A strict-correlation bound on the ground state of seven electrons hopping on 7 sites of a face-centred cubic lattice

A finite lattice model has seven spin-½ electrons, at most two per site. With coordinates in units of 1/√2, the sites are A (0,0,0), B (1,1,0), C (0,1,1), D (1,2,1), E (0,2,2), F (2,2,2), G (1,3,2). The softened Coulomb pair energy 120/√(r² + 1) is rounded to w = 85, 69, 60, 54, 45, 42 at squared distances r² = 1, 2, 3, 4, 6, 7. A pair on one site has w = 120. A uniform field, adding 4 per unit of the first coordinate, gives the rounded site energies v = A 0, B 4, C 0, D 4, E 0, F 8, G 4. With n_i counting the particles on site i, the Hamiltonian is Ĥ = T + Σ v_i n_i + W, where W is the total repulsion and T hops with amplitude −t = −15 along the bonds AB, AC, BC, BD, CD, CE, DE, DF, DG, EG, FG. E₀ is its lowest eigenvalue.

Bounds are rounded outwards (lower ones down, upper ones up). Gaps come from the printed numbers.

The pair energies are
    A   B   C   D   E   F   G
A 120  85  85  60  54  45  42
B     120  85  85  60  60  54
C         120  85  85  60  60
D             120  85  85  85
E                 120  69  85
F                     120  85
G                         120

Upper bounds. Without hopping, a best configuration (list of occupied sites) is AABEFFG, with repulsion 1409 and site energy 24, so E₀ ≤ 1433. A trial vector from diagonalizing 1225 states of least |S_z| gives E₀ ≤ 1355.46, with ⟨n⟩ = A 1.81, B 0.93, C 0.34, D 0.25, E 1.20, F 1.43, G 1.04. Gaps are relative to the 77.54 that hopping gains.

Lower bounds. For any potential u, Ĥ = (T + Σ (v_i + u_i) n_i) + (W − Σ u_i n_i). The first part describes free fermions, and is at least the sum of its lowest filled levels, which are rounded down here. The second is classical, and is at least its minimum over the 393 configurations.
1. Take u = 0. The filled levels sum to −2·48.41 − 2·21.03 + 2·0.03 + 10.39 = −128.43. The classical minimum is 1409, at AABEFFG. So E₀ ≥ 1280.57 (gap 97%).
2. Take u = −v, which leaves bare hopping. The filled levels sum to −2·50.92 − 2·23.90 − 2·3.02 + 8.37 = −147.31. The classical minimum is 1409 + 24 = 1433, at AABEFFG (tied with AABEFGG). So E₀ ≥ 1285.69 (gap 90%).
3. Take the mean field of the trial occupations, Σ_{j≠i} w_ij ⟨n_j⟩ + 60⟨n_i⟩, rounded and shifted: u = (0, 70, 121, 140, 59, 32, 50). The filled levels sum to −2·5.78 + 2·22.08 + 2·47.87 + 69.47 = 197.81. The classical minimum is 1622 − 604 = 1018, at ACCDDFG. So E₀ ≥ 1215.81 (gap 180%).
4. Maximize over u, which is Kohn–Sham theory with the strictly correlated functional, and round: u = (0, 14, 44, 44, 26, 8, 8). The filled levels sum to −2·24.58 − 2·10.83 + 2·17.26 + 22.38 = −13.92. The classical minimum is 1445 − 100 = 1345, at AABCEFG (tied with AABDEFG, AABEEFG, AABEFFG and ABCEFFG). So E₀ ≥ 1331.08 (gap 31%).

Before u is rounded, mixtures of the free ground states and of the classical minima share one density, A 1.72, B 1.00, C 0.42, D 0.42, E 1.02, F 1.43, G 1.00 (uncertified; rounding makes them total 7.01). The determinant of the filled levels is itself a trial state, with energy at most 1369.0. The gap of 24.38 has two sources: the trial vector lies 8.14 above step 4's sum of levels and 16.24 above its classical minimum. Eight of the vector's likeliest configurations are
configuration | repulsion W | Σu | W − Σu above its minimum | probability
AABEFFG | 1409 | 64 | 0 | 0.136
AABEEFG | 1427 | 82 | 0 | 0.108
AABEFGG | 1413 | 64 | 4 | 0.106
AABEEFF | 1442 | 82 | 15 | 0.072
AABDEFG | 1445 | 100 | 0 | 0.056
AABCEFG | 1445 | 100 | 0 | 0.041
AACEFFG | 1440 | 94 | 1 | 0.028
ABCEFFG | 1453 | 108 | 0 | 0.025

Changing the hopping, with u optimized anew and each gap relative to that hopping's gain:
t | E₀ ≥, with u = 0 | E₀ ≥, best u | E₀ ≤ | gap
2 | 1403.6 | 1426.24 | 1429.53 | 95%
5 | 1377.1 | 1410.47 | 1419.19 | 63%
15 | 1280.5 | 1331.08 | 1355.46 | 31%
50 | 937.6 | 1004.38 | 1043.04 | 9.9%
200 | −534.9 | −457.44 | −409.73 | 2.6%